Choosing moments to bound the energy of a seven-site cluster with 10 bonds in the attractive Hubbard model

The seven sites have one orbital each, and the 10 bonds are 1–2–3–4–5–6, 1–4, 1–6, 2–4, 2–5 and 4–7. The Hamiltonian is H = −t Σ hᵢⱼ + U Σ nᵢ↑nᵢ↓, where hᵢⱼ = Σσ (c†ᵢσ cⱼσ + h.c.) hops along a bond. Here t = −1 and U = −6, so energies are in units of |t|.

E₀ is the lowest energy of this finite lattice model with four electrons. Which of nine families of constraints raise a lower bound on it most?

Bounds are rounded outwards (lower ones down, upper ones up), and in the table of candidates, shares between 1.5% and 2% are rounded down. Unless stated otherwise, gaps and percentages come from the printed numbers.

The one-electron levels are −2.465, −1.368, −0.652, 0, 0.307, 0.906 and 3.273, so four free electrons close a shell below a gap of 0.716, at a total of −7.67. With the interaction, the best determinant found gives E₀ ≤ −14.5158, and a Lanczos vector of spin 0 over 441 determinants gives E₀ ≤ −15.0648. Their difference, 0.5490, serves as the correlation energy.

A ground state makes the matrix ⟨A†B⟩ positive semidefinite for A, B in any list of operators, and has ⟨A†(Σnᵢ − 4)⟩ = 0, so the least ⟨H⟩ under these conditions is a lower bound. The first list has 1, cᵢσ, nᵢ, nᵢ↑nᵢ↓, cᵢ↑cᵢ↓, the spins Sᵢ and their adjoints. Averaging over spin rotations and the symmetry (1↔5) leaves 123 unknown moments, and the bound is −19.6674, which up to rounding is the free value plus U for two pairs. No state has the optimal moments found. They make site 4 empty, single and double with probabilities p₀ = 0.423, p₁ = 0.000 and p₂ = 0.577, for which Cauchy–Schwarz limits √(⟨h₁₄⟩² + ⟨h₂₄⟩² + ⟨h₃₄⟩² + ⟨h₄₅⟩² + ⟨h₄₇⟩²) to √(8p₁)(√p₀ + √p₂) = 0.00, yet they have √(0.552² + 0.922² + 0.571² + 0.552² + 1.431²) = 1.96.

At site 1 the equations of motion are
  [c₁↑, H] = c₂↑ + c₄↑ + c₆↑ − 6n₁↓c₁↑,
  [n₁↓c₁↑, H] = −6n₁↓c₁↑ + (n₁↓c₂↑ − S⁻₁c₂↓ + c†₂↓c₁↑c₁↓) + (n₁↓c₄↑ − S⁻₁c₄↓ + c†₄↓c₁↑c₁↓) + (n₁↓c₆↑ − S⁻₁c₆↓ + c†₆↓c₁↑c₁↓).
They suggest some of these nine candidates, each taken together with adjoints, spin-rotated images and i ↔ j:
- Hubbard operators: nᵢ↓cᵢ↑ on the 7 sites
- bond hops: c†ᵢσ cⱼσ′ on the 10 bonds
- charge-dressed electrons: nᵢcⱼ↑ on the 10 bonds
- pair-dressed holes: c†ⱼ↓cᵢ↑cᵢ↓ on the 10 bonds
- electron triples: cᵢ↑cᵢ↓cⱼ↑ on the 10 bonds
- assisted hops: Σσ (nᵢ,−σ − ½)c†ᵢσ cⱼσ on the 10 bonds
- distant spin dressings: Sᶻᵢcₖ↑ + S⁻ᵢcₖ↓ on the 9 pairs i, k two bonds apart
- distant pair dressings: c†ₖ↓cᵢ↑cᵢ↓ on the 9 pairs i, k two bonds apart
- three-site density matrices: ρ ⪰ 0 on the 18 connected triples

Each round tries every candidate left. The table gives the share of the remaining gap that it closes, and the best is kept. A row ends when its family is kept. We stop after six rounds. Figures for sets whose bounds aren't printed use unrounded values.

candidate | round 1 | round 2 | round 3 | round 4 | round 5 | round 6
Hubbard operators | 89%
bond hops | 80% | 6% | 10% | 1.5% | 4% | 7%
charge-dressed electrons | 0% | 62%
pair-dressed holes | 0% | 24% | 67%
electron triples | 0% | 0% | 0.2% | 10% | 4% | 6%
assisted hops | 62% | 12% | 3% | 0.1% | 1% | 1%
distant spin dressings | 31% | 7% | 16% | 7% | 16% | 21%
distant pair dressings | 0% | 8% | 30% | 29% | 25%
three-site density matrices | 85% | 61% | 52% | 37%

round | added | moments | largest block | seconds for the kept set | E₀ ≥ | gap/correlation energy
1 | Hubbard operators | 170 | 12 | 0.05 | −15.5778 | 93%
2 | charge-dressed electrons | 368 | 26 | 0.1 | −15.2595 | 35%
3 | pair-dressed holes | 654 | 40 | 0.3 | −15.1285 | 12%
4 | three-site density matrices | 1139 | 40 | 2.0 | −15.1052 | 7.4%
5 | distant pair dressings | 1490 | 53 | 3.1 | −15.0951 | 5.5%
6 | distant spin dressings | 1890 | 66 | 5.0 | −15.0887 | 4.4%

The charge-dressed electrons work together with the Hubbard operators: they raise the bound by under 0.001 in round 1, but by 0.3183 in round 2. Once the Hubbard operators are in, the gain from three-site density matrices falls from 3.933 to 0.315. Leaving one family out of the final set multiplies its gap by 14 (Hubbard operators), 2.4 (charge-dressed electrons), 2.4 (pair-dressed holes), 1.63 (three-site density matrices), 1.42 (distant pair dressings) and 1.27 (distant spin dressings).

Here are some uncertified moments of the optima found, beside the symmetry-averaged trial state's. Spin correlations are left out where the energy needn't fix them yet.

moment | round 1 | round 2 | round 6 | trial state
⟨n₁⟩ | 0.529 | 0.489 | 0.400 | 0.390
⟨n₂⟩ | 1.054 | 1.084 | 1.257 | 1.293
⟨n₃⟩ | 0.381 | 0.222 | 0.194 | 0.186
⟨n₄⟩ | 1.217 | 1.255 | 1.408 | 1.443
⟨n₆⟩ | 0.222 | 0.295 | 0.208 | 0.174
⟨n₇⟩ | 0.068 | 0.166 | 0.133 | 0.125
⟨n₁↑n₁↓⟩ | 0.211 | 0.181 | 0.139 | 0.134
⟨n₂↑n₂↓⟩ | 0.457 | 0.467 | 0.546 | 0.562
⟨n₃↑n₃↓⟩ | 0.158 | 0.074 | 0.061 | 0.056
⟨n₄↑n₄↓⟩ | 0.530 | 0.539 | 0.611 | 0.627
⟨n₆↑n₆↓⟩ | 0.070 | 0.110 | 0.074 | 0.059
⟨n₇↑n₇↓⟩ | 0.008 | 0.058 | 0.040 | 0.036
⟨h₁₂⟩ | −0.638 | −0.655 | −0.657 | −0.665
⟨h₁₄⟩ | −0.618 | −0.628 | −0.579 | −0.584
⟨h₁₆⟩ | −0.475 | −0.469 | −0.368 | −0.340
⟨h₂₃⟩ | −0.530 | −0.454 | −0.458 | −0.463
⟨h₂₄⟩ | −0.622 | −0.499 | −0.635 | −0.640
⟨h₃₄⟩ | −0.554 | −0.511 | −0.487 | −0.488
⟨h₄₇⟩ | −0.539 | −0.633 | −0.645 | −0.646
⟨S₁·S₂⟩ | – | – | −0.034 | −0.033
⟨S₁·S₄⟩ | – | – | −0.028 | −0.027
⟨S₁·S₆⟩ | – | – | −0.016 | −0.014
⟨S₂·S₃⟩ | – | – | −0.022 | −0.021
⟨S₂·S₄⟩ | – | – | −0.028 | −0.030
⟨S₃·S₄⟩ | – | – | −0.022 | −0.021

With the multipliers checked in interval arithmetic, the families kept give −15.0887 ≤ E₀ ≤ −15.0648. For other values of U, here is the bracket with the first list and Hubbard operators, and the share of it that one more family closes.

U | −8 | −2 | 1 | 2 | 4 | 8 | 16
E₀ ≤ | −18.425 | −9.531 | −7.009 | −6.523 | −5.926 | −5.490 | −5.201
E₀ ≥ | −18.976 | −9.702 | −7.102 | −6.842 | −6.639 | −6.460 | −6.333
bond hops | 7% | 14% | 37% | 35% | 34% | 33% | 31%
charge-dressed electrons | 66% | 56% | 53% | 46% | 40% | 40% | 41%
pair-dressed holes | 25% | 24% | 31% | 23% | 17% | 14% | 10%
electron triples | 0% | 0% | 0% | 0% | 0% | 0% | 0%
assisted hops | 16% | 2% | 9% | 17% | 25% | 29% | 32%
distant spin dressings | 5% | 14% | 46% | 37% | 25% | 20% | 18%
distant pair dressings | 6% | 18% | 21% | 14% | 7% | 4% | 1%
three-site density matrices | 62% | 63% | 74% | 72% | 60% | 57% | 53%